Quantum bond vibrations in the anion of trimethylenemethane, C₄H₆⁻

In a Su–Schrieffer–Heeger model without Coulomb terms, 5 π electrons in all, each of spin ½, move on 4 carbon atoms, bonded along 1–2–3, 2–4. The one-electron matrix h has −t on each of the 3 bonds, and each t is the coordinate of its own untruncated oscillator, with the potential (t − 1)²/κ and the quantum ω. In units of an unstrained bond's hopping, κ = 0.8 and ω = 0.2. Enclose the ground energy E, counted from the free oscillators' zero-point energy.

Bounds are rounded outwards (lower ones down, upper ones up), and both terms of a bond's energy are rounded so as to lower it. The tables' gaps come from the printed numbers.

At t = 1, det(x + h) = x²(x² − 3). The occupied Hückel levels are −1.732, 0, 0, the last singly, which give −3.464. A Lewis structure that doubles 2–4, at t = 1.8, gives E ≤ −1·2.8 = −2.8.

At any geometry the electrons' energy is at least −tr|X| + μ, with X = h − μ, and tr|X| ≤ tr(A + XA⁻¹X)/2 for every matrix A > 0. That is quadratic in the t's, so H lies above a set of softened harmonic oscillators. For μ = 0 and a diagonal A, each atom adds −A/2. A bond gains −ct², with c the mean of 1/A on its two atoms, and its ground energy is −c/(1 − κc) + (ω/2)(√(1 − κc) − 1).
A = 2, as in McClelland's bound, gives E ≥ −4·1 − 3(0.8334 + 0.0226) = −6.568. Better, take A = 1.6 on the three atoms with one bond and 2.9 on the one atom with three bonds:
three bonds of type 1–3: c = 225/464, 1 − κc = 71/116, energy −0.7923 − 0.0218
So E ≥ −(3·1.6 + 1·2.9)/2 − 3·0.8141 = −6.2923.

From above, relaxing the bonds to t = 1 + κp, with p the bond order, moves the levels to −2.53, 0, 0, at an elastic cost of 0.800. From the unrounded levels, that determinant gives E ≤ −4.264, and mixing in states with one phonon and one electron–hole pair gives E ≤ −4.293 (10 ms). The tables give upper minus lower bound relative to the upper bound's gain over Hückel, here 0.829. The choice A = |X|, with μ at the Fermi level, makes the inequality exact at one geometry, but here μ lies on the half-filled level, so |X| is singular. The first two rows are worked above, and the last bound is a separate certificate with a full matrix A.
A | E ≥ | gap
a number | −6.568 | 274%
by number of bonds | −6.2923 | 241%
optimized (20 ms) | −4.816 | 63%

The optimized A leaves frequencies of 0.21, 0.21, 0.83 times ω. Against the determinant it loses 0.552, 68% of that in the potential's minimum and 32% in zero-point energy, while the phonon admixture gains 0.029. Uncertified:
bonds | relaxed t | mean t in the lower bound
1–2, 2–3, 2–4 | 1.46 | 1.45

one change | range of relaxed t | E ≥, optimized A | E ≤ | gap
ω = 0.03 | as above | −4.653 | −4.268 | 48%
ω = 0.3 | as above | −4.899 | −4.305 | 71%
ω = 0.5 | as above | −5.047 | −4.328 | 83%
ω = 1 | as above | −5.354 | −4.373 | 108%
κ = 0.1 | 1.06 | −3.705 | −3.569 | 130%
κ = 0.2 | 1.12 | −3.876 | −3.673 | 97%
κ = 0.3 | 1.17 | −4.038 | −3.777 | 83%
κ = 1.2 | 1.69 | −5.439 | −4.701 | 60%
κ = 1.5 | 1.87 | −5.913 | −5.007 | 59%